A Delsarte–Yudin test of an eigenspace embedding of the Sylvester graph as a ground state of 1/r on S¹⁵

N = 36 classical particles lie on the unit sphere in ℝ¹⁶, and r is the chord between two. The energy E sums 1/r over all 630 pairs, and E₀ is its minimum. The candidate is the vertices of the Sylvester graph, which is distance-regular with intersection array {5, 4, 2; 1, 1, 4}, projected on the eigenspace 2 of its adjacency matrix and normalized.

Bounds are rounded outwards (lower ones down, upper ones up). Unlike other decimals, differences from a bound (also as percentages) use its printed value.

A vertex has 5, 20, 10 others at graph distances 1, 2, 3. The eigenvalue equation for the inner products t_i at distance i reads 5t₁ = 2, 1 + 4t₂ = 2t₁, t₁ + 2t₂ + 2t₃ = 2t₂, so they are 2/5, −1/20, −1/5. Their squares sum to 9/4 over all vertices, which confirms the dimension 36/(9/4) = 16.

With t = x·y = 1 − r²/2, a pair has f(t) = 1/(2 − 2t)^(1/2). The zonal polynomials of S¹⁵ are P₁ = t, P₂ = (16t² − 1)/15, P₃ = (6t³ − t)/5, P₄ = (120t⁴ − 36t² + 1)/85, P₅ = (88t⁵ − 40t³ + 3t)/51, … Decimals are calculated from unrounded values, and then rounded.
t | partners n | f | P₂ | P₃ | P₄ | P₅
−1/5 | 10 | 0.645497 | −3/125 | 19/625 | −31/10625 | −321/53125
−1/20 | 20 | 0.690066 | −8/125 | 197/20000 | 3643/340000 | −0.0028437
2/5 | 5 | 0.912871 | 13/125 | −2/625 | −211/10625 | −478/53125
So E/N = ½ Σ n f = 12.4103. The candidate's structure factors S_k = 1 + Σ n P_k are S₁ = 0, S₂ = 0, S₃ = 297/200, S₄ = 18459/17000, S₅ = 284823/340000, so it's a 2-design. Any configuration's S_k are sums of squares, and for h = Σ c_k P_k,
2E/N = 36c₀ − h(1) + Σ n (f − h) + Σ_(k≥1) c_k S_k.
A bound needs h ≤ f and c₁, c₂, … ≥ 0.

Interpolating f at its own −1/5, −1/5, −1/20, −1/20, 2/5, 2/5 gives Newton coefficients 0.645497, 0.268957, 0.187767, 0.147349, 0.199351, 0.285347, and h = 0.725885 + 0.400832 P₁ + 0.310216 P₂ + 0.286 P₃ + 0.161419 P₄ + 0.165372 P₅. It proves E₀/N ≥ 12.041, and misses the candidate by (c₃S₃ + c₄S₄ + c₅S₅)/2 ≈ 0.369.

In an ideal 3-design, the 35 partners would have Σt = −1, Σt² = 5/4, Σt³ = −1. Gauss quadrature puts them at the roots of 76t² + 60t − 1, that is at −0.8058, 0.0163, with weights 1.91, 33.09. Let h touch f nearby. The divided differences of f at −2/3, −2/3, 0, 0 are
order 0: 0.547723, 0.547723, 0.707107, 0.707107
order 1: 0.164317, 0.239076, 0.353553
order 2: 0.112139, 0.171716
order 3: 0.0893643
Newton's products expand as
t + 2/3 = 2/3 + P₁
(t + 2/3)² = 73/144 + (4/3) P₁ + (15/16) P₂
(t + 2/3)²t = 1/12 + (11/18) P₁ + (5/4) P₂ + (5/6) P₃
So h = 0.721563 + 0.368447 P₁ + 0.216836 P₂ + 0.0744703 P₃. The slack f − h = (t + 2/3)²t² f⁽⁴⁾(ξ)/24 is nonnegative, like every derivative of f. Hence E₀/N ≥ (36c₀ − h(1))/2 ≈ (36 × 0.721563 − 1.38132)/2, and
12.297 ≤ E₀/N ≤ 12.411.

These bounds differ by 0.114, which is 38% of the 0.300 saved over random positions. Of the slack, 2.5% comes from t = −1/5, 0.6% from t = −1/20, 47.9% from t = 2/5 and 49.0% from S₃. The candidate is not a ground state: numerical descent reaches a verified E/N ≤ 12.305, which is below the candidate's E/N by 0.105, or 92% of the gap. So 12.297 ≤ E₀/N ≤ 12.305.

Lower degrees give 12.20 (degree 1, contacts at −0.029) and 12.28 (degree 2, contacts at −1, 0.007).